Two unequal rooms joined by two doors

The hard box 0 < x < 11, 0 < y < 6 has a thin hard wall at x = 6, open for 0 < y < 2 and 3 < y < 5. Bound the lowest levels of the continuum −∇².

Bounds, including those on the lowest level's shift, are rounded outwards (lower ones down, upper ones up). Gaps, percentages and the shift come from the printed numbers.

Without the wall, the first levels are 157π²/4356 = 0.3557 and 265π²/4356 = 0.6004. With the doors shut, the first is π²/18 = 0.548311. At energy E, the mode sin qy with q = mπ/6 has κ = √(q² − E), and with unit value at the wall and zero at both ends, its slope drops there by D = κ(coth 6κ + coth 5κ).

Weinstein's method lowers the levels by relaxing ψ = 0 on the wall to the single condition ∫gψ dy = 0. Take g = 9 on (2, 2.25), 5 on (2.25, 2.75), 12 on (2.75, 3), 8 on (5, 5.25) and 1 on (5.25, 6), so that G = ∫g sin qy dy = [9 cos(2q) − 4 cos(9q/4) + 7 cos(11q/4) − 12 cos(3q) + 8 cos(5q) − 7 cos(21q/4) − cos(6q)]/q. At E = 0.508:

m | κ | D | G | G²/D ≤
1 | 0.48357i | −2.522 | 8.445 | −28.27
2 | 0.7672 | 1.535 | 1.544 | 1.56
3 | 1.400 | 2.800 | −2.740 | 2.69
4 | 1.9694 | 3.939 | −7.371 | 13.80
5 | 2.519 | 5.038 | 3.940 | 3.09
6 | 3.0597 | 6.119 | 2.919 | 1.40
7 | 3.595 | 7.190 | 0.529 | 0.04
8 | 4.1277 | 8.255 | −1.671 | 0.34
9 | 4.658 | 9.316 | −1.373 | 0.21
10 | 5.187 | 10.37 | 2.064 | 0.42

The later terms add at most 4.03, for a total of at most −0.69. A negative total means that the constraint removes the one level below E, so λ₁ ≥ 0.508. From above, let ψ solve −∇²ψ = Eψ in each room. Across the doors it is piecewise linear, with 0 at the ends and 3 at 1, 4 at 1.5, 6 at 3.5, 6 at 4 and 5 at 4.5. Its transform is F = [sin(q) + 10 sin(3q/2) − 8 sin(2q) − 12 sin(3q) + 12 sin(7q/2) + 2 sin(4q) + 8 sin(9q/2) − 10 sin(5q)]/q². At E = 0.519:

m | κ | D | F | F²D ≤
1 | 0.49482i | −3.465 | 9.567 | −317.1
2 | 0.7600 | 1.521 | −2.858 | 12.5
3 | 1.396 | 2.792 | 2.935 | 24.1
4 | 1.9666 | 3.933 | 6.515 | 167.0
5 | 2.517 | 5.034 | −3.053 | 47.0
6 | 3.058 | 6.116 | −1.4185 | 12.4
7 | 3.5937 | 7.187 | 0.125 | 0.2
8 | 4.1264 | 8.253 | −0.444 | 1.7
9 | 4.657 | 9.314 | 0.056 | 0.1
10 | 5.186 | 10.37 | −0.177 | 0.4

The later terms add at most 42.0, for a total of at most −9.7. This has the sign of ∫|∇ψ|² − Eψ², so λ₁ ≤ 0.519. With several functions of each kind the sums become matrices, whose negative eigenvalues count the levels. The first row below starts afresh, with a constant g on each piece of wall and a single hat function in each door, and later rows subdivide these, most finely near the wall's tips.

functions g, ψ | λ₁ | λ₂ | λ₃ | λ₄ | λ₁'s gap/shift | time
2, 2 | 0.503 to 0.526 | 0.628 to 0.642 | 1.185 to 1.268 | 1.287 to 1.334 | 63% | 0.1 s
7, 8 | 0.5092 to 0.5149 | 0.6308 to 0.6342 | 1.216 to 1.235 | 1.305 to 1.316 | 16% | 0.2 s
14, 15 | 0.5112 to 0.5127 | 0.6319 to 0.6329 | 1.222 to 1.228 | 1.308 to 1.312 | 4.1% | 0.3 s
31, 32 | 0.51183 to 0.51197 | 0.6323 to 0.6325 | 1.224 to 1.226 | 1.309 to 1.311 | 0.39% | 0.5 s

The shift of λ₁ from the shut room is 0.03634 to 0.03649, and the table divides by the first. That is 19% of what removing the wall would give, with 67% of it open.